Ising model on the two-sublattice honeycomb lattice, with J₁, J₂′, J₃ and h

The infinite two-sublattice honeycomb lattice consists of the integer points (x, y) with x − y ≡ 1 (type A) or 2 (type B) mod 3, with metric R² = x² + xy + y². Each site has a spin σ = ±1, and H = Σ J σᵢσⱼ − Σ h σᵢ, counting each pair once, with couplings labelled by symmetry class.

class | R² | example | pairs per site
1 | 1 | (1,0) to (0,1), A–B | 3/2
2′ | 3 | (2,0) to (0,1), B–B | 3/2
3 | 4 | (1,0) to (−1,0), A–B | 3/2

Bound the ground-state energy per site, E₀, for (J₁, J₂′, J₃, h) = (−3, 3, −2, 1), (3, 2, 1, 8), (3, 1, −1, 1), (20, 6, −1, 31), (8, −3, −5, 5) and (8, 2, −1, 8).

With spatial averages M = ⟨σ⟩ and C = ⟨σᵢσⱼ⟩, the energy per site is E = (3/2)J₁C₁ + (3/2)J₂′C₂′ + (3/2)J₃C₃ − (1/2)hM_A − (1/2)hM_B. An inequality that holds in every state of a small cluster can be averaged over all the cluster's symmetry images. That makes it a linear constraint on these moments in any configuration, periodic or not. Below, a, b, c, … are the values on a cluster's sites, in order, and brackets give the classes of their pairs. Each step adds a constraint that the last optimum violates, and minimizes E again. The steps were picked from a wider search, with the final certificate known.

For (−3, 3, −2, 1), E = −(1/2)M_A − (1/2)M_B − (9/2)C₁ + (9/2)C₂′ − 3C₃. Term by term, E ≥ −13 at the moments (M_A, M_B, C₁, C₂′, C₃) = (1, 1, 1, −1, 1).
On the pair a (2,0), b (0,1) [types BB; in class 2′], L₁ = ⟨(1−a)(1−b)⟩ = 1 − 2M_B + C₂′ ≥ 0. It was −2 at the last optimum; now linear programming gives E ≥ −25/2 at (1, 0, 1, −1, 1).
On (−1,0), (1,0) [types BA; in class 3], L₂ = ⟨(1+a)(1−b)⟩ = 1 − M_A + M_B − C₃ ≥ 0. It was −1; now E ≥ −12 at (0, 0, 1, −1, 1).
On the right triangle a (−1,0), b (1,0), c (0,1) [types BAB; bc in class 1; ac in 2′; ab in 3], ⟨(a−b+c)²⟩ = 3 − 2C₁ + 2C₂′ − 2C₃ ≥ 1, as the sum is odd, so L₃ = 1 − C₁ + C₂′ − C₃ ≥ 0. It was −2; now E ≥ −13/2 at (1, 0, 1, −1, −1).
On the sites of L₂, L₄ = ⟨(1−a)(1−b)⟩ = 1 − M_A − M_B + C₃ ≥ 0. It was −1; now E ≥ −6 at (1, −1, 1, −1, −1).
On (1,0), (2,0), (0,1) [types ABB; ab, ac in 1; bc in 2′], (b+c−a)² ≥ 1 gives L₅ = 1 − 2C₁ + C₂′ ≥ 0. It was −2; now E ≥ −5 at (1, 0, 0, −1, 0).
On (1,−1), (2,0), (0,1) [types BBB; all pairs in class 2′], (a+b+c)² ≥ 1 gives L₆ = 1 + 3C₂′ ≥ 0. It was −2; now E ≥ −14/3 at (1, 1/3, 1/3, −1/3, 1/3).
The certificate is E + 14/3 = (1/4)L₁ + 3L₃ + (3/4)L₅ + (1/6)L₆ + (1/2)(1 − M_A), in which no term is negative. From above, a search of periodic cells suggests σ = −1 only at (0,1), with periods (3,0), (0,3) (6-site √3×√3 cell). Per cell 3 of 9, 6 of 9 and 3 of 9 pairs are antiparallel, which matches the optimum, so E₀ = −14/3.
Relative to the ordering energy (a uniformly random configuration’s energy minus this one’s), 14/3, the gap went 179%, 168%, 157%, 39%, 29%, 7.1%, 0, and dropping one constraint reopens it to 36% (L₃), 14% (L₅) or 7.1% (L₆). Dropping just L₁ costs nothing. For general couplings the multipliers are h/4 on L₁, −3J₃/2 on L₃, (3J₃ − 3J₁)/4 on L₅, (3J₁ + 6J₂′ + 3J₃ − h)/12 on L₆ and h/2 on (1 − M_A). Varying h alone, the proof holds for 0 ≤ h ≤ 3. Above 3 the structure is beaten by σ = +1 everywhere, with moments (1, 1, 1, 1, 1).

For (3, 2, 1, 8), E = −4M_A − 4M_B + (9/2)C₁ + 3C₂′ + (3/2)C₃. With L₁ to L₆, E ≥ −31/3 at (1, 1/3, −1, −1/3, 1/3).
On (1,0), (0,1) [types AB; in class 1], L₇ = ⟨(1−a)(1−b)⟩ = 1 − M_A − M_B + C₁ ≥ 0. It was −4/3; now E ≥ −7 at (1, −1, −1, −1/3, −1).
On the sites of L₃, (a+b+c)² ≥ 1 gives L₈ = 1 + C₁ + C₂′ + C₃ ≥ 0. It was −4/3; now E ≥ −17/3 at (1, −1/3, −1/3, −1/3, −1/3).
The certificate is E + 17/3 = (1/2)L₄ + (2/3)L₆ + (7/2)L₇ + L₈. Take σ = −1 only at (2,0), (0,1), with periods (3,0), (0,3) (6-site √3×√3 cell). Per cell 6 of 9, 6 of 9 and 6 of 9 pairs are antiparallel, which matches the optimum, so E₀ = −17/3.
Relative to the ordering energy, 17/3, the gap went 82%, 24%, 0, and dropping one constraint reopens it to 12% (L₄), 24% (L₆), 82% (L₇) or 24% (L₈). The simpler choice of σ = +1 on type A and σ = −1 on type B has moments (1, −1, −1, 1, −1), so the certificate's nonzero term is L₆ = 4, and it lies (2/3)·4 = 8/3 above the lower bound.

For (3, 1, −1, 1), E = −(1/2)M_A − (1/2)M_B + (9/2)C₁ + (3/2)C₂′ − (3/2)C₃. With L₁ to L₈, E ≥ −13/2 at (0, 0, −1, −1/3, 1).
On the sites of L₅, (a+b+c)² ≥ 1 gives L₉ = 1 + 2C₁ + C₂′ ≥ 0. It was −4/3; now E ≥ −9/2 at (0, 0, −1, 1, 1).
On the sites of L₃, (b+c−a)² ≥ 1 gives L₁₀ = 1 + C₁ − C₂′ − C₃ ≥ 0. It was −2; now E ≥ −23/6 at (1/3, 1/3, −1/3, −1/3, 1).
On the centred triangle a (1,−1), b (1,0), c (2,0), d (0,1) [types BABB; ab, bc, bd in 1; ac, ad, cd in 2′], ⟨(a+b+c+d−1)²⟩ = 5 − 2M_A − 6M_B + 6C₁ + 6C₂′ ≥ 1, so L₁₁ = 2 − M_A − 3M_B + 3C₁ + 3C₂′ ≥ 0. It was −4/3; now E ≥ −7/2 at (0, 0, −1/3, −1/3, 1).
The certificate is E + 7/2 = (1/4)L₂ + (3/2)L₉ + (3/4)L₁₀ + (1/4)L₁₁ + (1/2)(1 − C₃). Take σ = −1 only where x + y ≡ 0 mod 2 (4-site cell). Per cell 4 of 6, 4 of 6 and 0 of 6 pairs are antiparallel, which matches the optimum, so E₀ = −7/2.
Relative to the ordering energy, 7/2, the gap went 86%, 29%, 9.5%, 0, and dropping one constraint reopens it to 9.5% (L₂), 48% (L₉), 29% (L₁₀) or 9.5% (L₁₁). For general couplings the multipliers are h/4 on L₂, (J₁ + J₂′ − h)/2 on L₉, (2J₁ − 4J₂′ + h)/4 on L₁₀, h/4 on L₁₁ and (2J₂′ − J₁ − 3J₃ − h)/2 on (1 − C₃). Varying h alone, the proof holds for 0 ≤ h ≤ 2.

For (20, 6, −1, 31), E = −(31/2)M_A − (31/2)M_B + 30C₁ + 9C₂′ − (3/2)C₃. With L₁ to L₁₁, E ≥ −47/2 at (1/2, 0, −1/2, 0, 1/2).
On a (1,0), b (2,0), c (−1,1), d (0,1), e (0,2) [types ABABA], add these lines, whose means follow the arrows:
  −(a + c + e) → −3M_A
  −d → −M_B
  3ab + ad + cd + de → 6C₁
  −3be → −3C₃
  ac + ce − 2ae → 0, in a further class 2, with R² = 3
Over 2⁵ states the least sum is −5, so L₁₂ = 5 − 3M_A − M_B + 6C₁ − 3C₃ ≥ 0. It was −1; now E ≥ −325/14 at (5/7, −1/7, −3/7, −1/7, 1/7).
The certificate is E + 325/14 = (9/14)L₂ + (183/14)L₇ + (87/14)L₉ + (13/14)L₁₁ + (2/7)L₁₂. Take σ = −1 only where 4x − y ≡ 1, 8, 11, 14, 20 mod 21 (14-site √7×√7 cell). Per cell 15 of 21, 12 of 21 and 9 of 21 pairs are antiparallel, which matches the optimum, so E₀ = −325/14.
Relative to the ordering energy, 325/14, the gap went 1.2%, 0, and dropping one constraint reopens it to 1.2% (L₂), 21% (L₇), 14% (L₉), 4.1% (L₁₁) or 1.2% (L₁₂). As M_B = −1/7 + (3/7)L₂ + (3/14)L₇ + (9/14)L₉ − (3/14)L₁₁ − (1/7)L₁₂, any configuration within ε of E₀ has −1/7 − (1/2)ε ≤ M_B ≤ −1/7 + (2/3)ε.

For (8, −3, −5, 5), E = −(5/2)M_A − (5/2)M_B + 12C₁ − (9/2)C₂′ − (15/2)C₃. With L₁ to L₁₂, E ≥ −53/5 at (1/5, 1/5, −3/5, 1/5, 1/5).
On (0,1), (3,1), (0,4) [types BBB; all pairs in a further class 5′, with R² = 9], (a+b+c)² ≥ 1 gives 1 + 3C₅′ ≥ 0. On a (1,−1), b (−1,0), c (1,0), d (2,0), e (0,1) [types BBABB; ac, cd, ce in 1; ab, ad, ae, be, de in 2′; bc in 3; bd in 5′], ⟨(a−b+2c+d+e−1)²⟩ = 9 − 4M_A − 4M_B + 12C₁ + 2C₂′ − 4C₃ − 2C₅′ ≥ 1, so 4 − 2M_A − 2M_B + 6C₁ + C₂′ − 2C₃ − C₅′ ≥ 0. Adding these two with weights 1 and 3 cancels C₅′ and leaves L₁₃ = 13 − 6M_A − 6M_B + 18C₁ + 3C₂′ − 6C₃ ≥ 0. It was −4/5; now E ≥ −31/3 at (1/3, 1/3, −1/3, 1/9, 5/9).
The certificate is E + 31/3 = (1/2)L₇ + (11/2)L₁₀ + (1/3)L₁₃. Take σ = −1 only at (0,−1), (1,0), (5,0), (−1,1), (1,2), (0,4), with periods (3,3), (−3,6) (18-site 3×3 cell). Per cell 18 of 27, 12 of 27 and 6 of 27 pairs are antiparallel, which matches the optimum, so E₀ = −31/3.
Relative to the ordering energy, 31/3, the gap went 2.6%, 0, and dropping one constraint reopens it to 2.6% (L₇), 90% (L₁₀) or 2.6% (L₁₃). For general couplings the multipliers are (2J₃ + h − 2J₂′)/2 on L₇, (h − 3J₁ − 2J₂′ − 7J₃)/4 on L₁₀, (2J₂′ + h − 3J₁ − 5J₃)/4 on L₁₁, (2J₂′ + h − 3J₁ − 5J₃)/4 on L₁₂ and (3J₁ − J₂′ + 4J₃ − h)/6 on L₁₃. Varying J₂′ alone, the proof holds for −3 ≤ J₂′ ≤ −5/2. Above −5/2 the structure is beaten by σ = −1 only where x + y ≡ 0 mod 2 (4-site cell), with moments (0, 0, −1/3, −1/3, 1).

For (8, 2, −1, 8), E = −4M_A − 4M_B + 12C₁ + 3C₂′ − (3/2)C₃. With L₁ to L₁₃, E ≥ −25/3 at (1/3, 0, −2/3, 1/3, 0).
On the centred triangle a (0,−1), b (3,−1), c (1,0), d (0,2) [types AAAA; ac, bc, cd in 2; ab, ad, bd in a further class 5, with R² = 9], ⟨(a+b−c+d−1)²⟩ = 5 − 4M_A − 6C₂ + 6C₅ ≥ 1, so 2 − 2M_A − 3C₂ + 3C₅ ≥ 0. On a (0,−1), b (1,0), c (−1,1), d (0,1), e (0,2) [types AAABA; bd, cd, de in 1; ab, ac, bc, be, ce in 2; ad in 3; ae in 5], ⟨(b+c+2d+e−a−1)²⟩ = 9 − 4M_A − 4M_B + 12C₁ − 4C₃ + 2C₂ − 2C₅ ≥ 1, so 4 − 2M_A − 2M_B + 6C₁ − 2C₃ + C₂ − C₅ ≥ 0. Adding these two with weights 1 and 3 cancels C₂ and C₅ and leaves 14 − 8M_A − 6M_B + 18C₁ − 6C₃ ≥ 0, or L₁₄ = 7 − 4M_A − 3M_B + 9C₁ − 3C₃ ≥ 0. It was −1/3, but (0, 1/3, −2/3, 1/3, 0) still reaches −25/3.
On a (−1,0), b (1,0), c (2,0), d (0,1), e (0,2), f (1,2), g (−1,3) [types BABBABB], add:
  −2b − 3e → −5M_A
  −(a + c + f) − 2(d + g) → −7M_B
  5eg + 4(bc + ef) + 3de + 2bd → 18C₁
  3fg + 2dg + ad + cd + df − 3cf → 5C₂′
  ab − 2(bf + ce) → −3C₃
  ae − bg → 0, in a further class 4, with R² = 7
  ac + ag − 2cg → 0, in class 5′
Over 2⁷ states the least sum is −12, so L₁₅ = 12 − 5M_A − 7M_B + 18C₁ + 5C₂′ − 3C₃ ≥ 0. It was −2/3; now E ≥ −33/4 at (1/2, 0, −1/2, 0, 1/6).
The certificate is E + 33/4 = (29/16)L₇ + (35/16)L₉ + (1/16)L₁₁ + (3/8)L₁₄ + (1/8)L₁₅. Take σ = −1 only at (0,−1), (4,−1), (1,0), (−1,1), (3,1), (1,2), (−1,3), (2,3), (3,4), with periods (6,0), (0,6) (24-site 2√3×2√3 cell). Per cell 27 of 36, 18 of 36 and 15 of 36 pairs are antiparallel, which matches the optimum, so E₀ = −33/4.
Relative to the ordering energy, 33/4, the gap went 1.0%, 1.0%, 0, and dropping one constraint reopens it to 5.9% (L₇), 9.1% (L₉), 1.0% (L₁₄) or 1.0% (L₁₅). Dropping just L₁₁ costs nothing. The simpler choice of σ = −1 only where 4x − y ≡ 1, 8, 11, 14, 20 mod 21 (14-site √7×√7 cell) has moments (5/7, −1/7, −3/7, −1/7, 1/7), so the certificate's nonzero terms are L₁₄ = 2/7 and L₁₅ = 4/7, and it lies (3/8)·(2/7) + (1/8)·(4/7) = 5/28 above the lower bound.

The searches whose results were kept took 1 s.